First hole band in a continuum model of twisted bilayer WSe₂ at 3°

Take a moiré period of 6.3 nm and a mass of 0.43 mₑ, rounded so that a wave p = (h, j), in reciprocal vectors 60° apart, costs 118|p|² = 118(h² + hj + j²) meV. Summing over g = (1, 0), (−1, 1), (0, −1), and with illustrative couplings, one valley's holes see −30 Σ cos(g·r + 108°) in layer 1 and −30 Σ cos(g·r − 108°) in layer 2. Tunnelling out of layer 2 multiplies by −9 Σ exp(iq·r), over q = (−1/3, −1/3), (2/3, −1/3), (−1/3, 2/3). Bloch vector k has p = k + G + K in layer 1 and k + G − K in layer 2, with K = (1/3, 1/3). G is any reciprocal vector. With bands E₁(k) ≤ E₂(k) ≤ …, bound the first one's width W and the gap Δ = min E₂ − max E₁, and test whether the band is topological.

Bounds not marked as approximate are rounded outwards (lower ones down, upper ones up), scaled squared distances up and margins down. Percentages and bounds on W and Δ come from the printed numbers.

The potential is at least −88.1 and the tunnelling at most 27 in norm, so H ≥ 118|p|² − 115.1. Using that on the waves beyond a cutoff, in the Schur complement, gives a lower matrix to set against Ritz's. At Γ and ±K, combine each wave with its turns by 120°, which takes (1, 0) to (−1, 1), and by 240°, weighted by 1, ωᵐ and ω²ᵐ, with ω = exp(2πi/3). H conserves this rotation index m, and the waves with |p|² ≤ 1/3 give these small matrices:

k | m | layer: diagonal entry | size of coupling | lowest level ≤ | with more waves
Γ | 0 | 1: 118/3 − 30 cos 108° ≈ 48.604; 2: 118/3 − 30 cos 108° ≈ 48.604 | 18 | 30.7 | [28.6, 28.7]
Γ | 1 | 1: 118/3 − 30 cos 228° ≈ 59.41; 2: 118/3 − 30 cos 228° ≈ 59.41 | 9 | 50.5 | [41.0, 41.1]
Γ | 2 | 1: 118/3 − 30 cos 348° ≈ 9.99; 2: 118/3 − 30 cos 348° ≈ 9.99 | 9 | 1.0 | [−3.9, −3.8]
K | 0 | 1: 118/3 − 30 cos 108° ≈ 48.60; 2: 0 | 9√3 | −4.5 | [−16.0, −15.9]
K | 1 | 1: 118/3 − 30 cos 348° ≈ 9.99 | – | 10.0 | [1.0, 1.1]
K | 2 | 1: 118/3 − 30 cos 228° ≈ 59.41 | – | 59.5 | [49.9, 50.0]

Inversion with the layers swapped gives −K the levels of K, with the same m. In the whole zone |k| ≤ 1/√3, and one lower matrix serves for all levels below 8 if the omitted waves lie higher:

waves | omitted waves at least | upper − lower for E₁ and E₂ at the corners
24 | 118(√(13/3) − 1/√3)² − 115.1 ≈ 152 | up to about 1.4
42 | 118(√(19/3) − 1/√3)² − 115.1 ≈ 329 | up to about 0.040
72 | 118(√(31/3) − 1/√3)² − 115.1 ≈ 706 | up to about 0.00016

The symmetry k → −k, the rotations and a mirror with complex conjugation leave 1/12 of the zone, a triangle with corners Γ = (0, 0), M = (1/2, 0) and K = (1/3, 1/3). Cut it into cells, and let μ ≤ E₁ be the lower matrix's least eigenvalue. For any point c, μ − 118|k − c|² is concave in k, so its least value at the corners bounds the whole cell. With rounded entries, four triangles give E₁ ≥ −16.6:

corners | μ there | c | 118 × squared distance to c | least difference
Γ, M, (1/6, 1/6) | −3.9, −12.2, −10.2 | (0.32, 0) | 12.1, 3.9, 3.1 | −16.1
(1/6, 1/6), (1/3, 1/12), K | −10.2, −11.9, −16.0 | (0.31, 0.29) | 6.4, 4.6, 0.5 | −16.6
(1/3, 1/12), (5/12, 1/6), K | −11.9, −14.5, −16.0 | (0.33, 0.28) | 4.5, 1.3, 0.4 | −16.4
(1/3, 1/12), M, (5/12, 1/6) | −11.9, −12.2, −14.5 | (0.42, 0.16) | 2.4, 2.3, 0.1 | −14.6

From above, freeze each cell's lowest state at its centre. Its energy is convex in k, so the corners prove E₁ ≤ −0.6:

corners | frozen state's energy there
Γ, (1/4, 0), (1/12, 1/12) | −0.6, −5.9, −5.2
(1/12, 1/12), (1/4, 0), (1/6, 1/6) | −4.7, −7.2, −9.0
(1/6, 1/6), M, K | −8.5, −9.0, −14.4
(1/4, 0), M, (1/6, 1/6) | −7.2, −10.0, −8.2

E₂ is bounded from below like E₁, after adding to the lower matrix a large multiple of the projector on the centre's lowest state, which has rank one. Conversely, E₁ ≤ −15.9747 at K, E₁ ≥ −3.8218 at Γ and E₂ ≤ −4.2145 at M, so Δ ≤ −0.3927 and W ≥ 12.1529. The slack is the distance to that, as a share of it. Now bisect the worst cell repeatedly, each half keeping its parent's bound if that is better. Here the corner values and distances aren't rounded.

triangles, at most | min E₁ ≥ | max E₁ ≤ | min E₂ ≥ | W ≤ | slack | time
4 | −16.4 | −0.6 | −6.3 | 15.8 | 30% | 0.1 s
16 | −15.9790 | −3.8208 | −4.2528 | 12.1582 | 0.044% | 0.6 s
64 | −15.9790 | −3.8208 | −4.2147 | 12.1582 | 0.044% | 1.4 s

So 12.1529 ≤ W ≤ 12.1582 and −0.3939 ≤ Δ ≤ −0.3927 meV. The bands overlap in energy, so these bounds don't show that band 1 is separate, or decide its Chern number.

As the bias (half of which is added to layer 1, and half taken from the last layer) varies from its 0 meV, these are the lowest state's m and the least margin by which it lies below the next:

bias | Γ | K | −K
0 | 2, by 10 | 0, by 16 | 0, by 16
5 | 2, by 11 | 0, by 21 | 0, by 12
15 | 2, by 18 | 0, by 31 | 0, by 2.9
40 | 2, by 38 | 0, by 55 | 1, by 18
80 | 2, by 40 | 0, by 94 | 1, by 37

So bands 1 and 2 touch at −K between 15 and 40.